The mean square charge of Cr in sextet CrCl from energy bounds alone

CrCl has a bond of 2.21 Å, with z pointing from Cr to Cl. Ĥ is the Coulomb Hamiltonian of 13 electrons (28 more are frozen) in 10 orbitals: 9σ² 10σ² 4π⁴ 11σ¹ 5π² 1δ² of Hartree–Fock (ROHF) in def2-TZVP, and the virtual combination closest to the MINAO space. Its rounded integrals define a finite-basis problem, not the continuum one. Energies are in mEh, with totals counted from E(ROHF) = −1502.897 Eh. The spin-averaged Fock levels are 9σ −989 (95% on Cl), 10σ −428 (92% on Cl), 4π −396 (99% on Cl), 11σ −49 (100% on Cr), 5π −37 (99% on Cr), 1δ −31 (100% on Cr) and 12σ 161 (88% on Cr). Percentages are uncertified weights of orbitals on atoms and, below, of vectors in excitations i → a of the ROHF determinant (only the largest are listed).

ψ is the lowest of 522 ⁶A₁ states (in C₂v), and A is the mean square charge of Cr, (n − 6)², where n counts the electrons in its valence atomic orbitals. Operators are projected on these states. Atomic orbitals are the valence MINAO functions, projected on the active orbitals and Löwdin-orthogonalized. Enclose ⟨A⟩ in ψ from the concavity of the lowest energy of Ĥ + λA, using a sharp floor under the second level and these trial states, found anew at each λ in fixed orbitals: configuration interaction truncated by excitation rank. Bounds are rounded outwards. Widths are taken from the printed bounds; other table entries, intermediate steps and diagnostics use unrounded values.

As exceptions, the worked example's bounds on ⟨A⟩, its δ, each λ* and ratios quoted in the text come from the printed numbers. The Ritz bound U is rounded up, and Temple's L down.

The ROHF value is 0.774. A's spectrum lies between A₋ = 0 and A₊ = 16. With ψ as a trial state, the lowest ⁶A₁ level of Ĥ + λ(A − 0.77) obeys E₀(λ) ≤ E₀(0) + λ(⟨A⟩ − 0.77). So ⟨A⟩ is enclosed by a Ritz bound U ≥ E₀(0) and Temple's L = E − σ²/(β − E) ≤ E₀(±λ), where E and σ are a trial state's mean energy and spread. β is the second level (at λ = 0, 97% 11σ → 12σ) rounded down, and is proved by an untimed Cholesky factorization after lifting the lowest state. λ is in mEh.

CISD (119 functions) has U = −5.61. At λ = 50, L = −8.907 − 14.872²/(94 + 8.907) ≈ −11.06, so ⟨A⟩ ≥ 0.77 + (−11.06 + 5.61)/50 ≈ 0.661. At λ = −50, L = −4.534 − 7.1613²/(89 + 4.534) ≈ −5.09, so ⟨A⟩ ≤ 0.77 + (−5.61 + 5.09)/50 ≈ 0.760.
λ | E | σ | β | L | ⟨A⟩
−200 | −11.00 | 3.31 | 72 | −11.14 | ≤ 0.798
−100 | −5.28 | 4.90 | 84 | −5.55 | ≤ 0.770
−50 | −4.53 | 7.16 | 89 | −5.09 | ≤ 0.760
−20 | −4.94 | 9.03 | 91 | −5.80 | ≤ 0.780
−10 | −5.24 | 9.74 | 92 | −6.22 | ≤ 0.831
0 | −5.62 | 10.5 | 93 | −6.74 | –
10 | −6.08 | 11.3 | 93 | −7.37 | ≥ 0.594
20 | −6.64 | 12.1 | 94 | −8.11 | ≥ 0.645
50 | −8.91 | 14.9 | 94 | −11.06 | ≥ 0.661
100 | −14.82 | 20.3 | 94 | −18.60 | ≥ 0.640
200 | −36.01 | 33.5 | 83 | −45.44 | ≥ 0.570

Summed over excited states, the uncertified curvature −E₀″(0) is χ = 2×0.0534²/99 (97% 11σ → 12σ) + 2×0.246²/291 (71% 10σ → 12σ) + 2×0.103²/398 (73% 10σ → 12σ) + 2×0.147²/421 (59% 10σ → 12σ) + … ≈ 0.000892. If the uncertainty δ = U − L(0) = 1.13 and χ stayed constant, ±λ would give a width of 2δ/λ + χλ, which is least, 0.090, at λ* = √(2.26/0.000892) ≈ 50. Of the actual 0.099, rounding aside, about 52% comes from the errors of L, 46% from curvature and the rest from the error of U. Upper bounds E cannot replace L: doing so at λ = ±1 would claim [0.72718, 0.72806], and miss the true 0.72670.

For each trial space, trying round λ in a range set by λ*, the excitation gap and A's spread, and with the width in units of 0.0476, the distance from ROHF's 0.7743 to the uncertified true 0.7267:
trial | dimension | ms each | δ | λ* | best λ tried | lower | upper | width
ROHF | 1 | <0.1 | 39 | 300 | ±100 | A₋ | 1.2 | 25
CIS | 21 | 0.2 | 31 | 260 | 100, −200 | A₋ | 0.9 | 19
CISD | 119 | 0.7 | 1.1 | 50 | ±50 | 0.661 | 0.760 | 2.1
CISDT | 349 | 5 | 0.0015 | 1.8 | ±2 | 0.7250 | 0.7284 | 0.071

From CISD to CISDT, δ shrinks 730-fold and the width 29-fold. The ROHF value, 0.77433, is first excluded by CISD, and CISDT proves that correlation in this space lowers ⟨A⟩ by 0.0459 to 0.0494.

Varying Cr–Cl, with new orbitals but λ kept near its best value above, CISDT gives:
Cr–Cl | ROHF value | β − U | δ | λ | lower | upper
1.90 Å | 0.718 | 107 | 0.014 | ±5 | 0.6574 | 0.6663
2.21 Å | 0.774 | 99 | 0.0015 | ±2 | 0.7250 | 0.7284
2.40 Å | 0.8 | 80 | 0.0016 | ±2 | 0.7559 | 0.7595
2.70 Å | 0.837 | 59 | 0.00085 | ±1 | 0.8005 | 0.8033

So ⟨A⟩ rises at each step from 1.90 Å to 2.70 Å.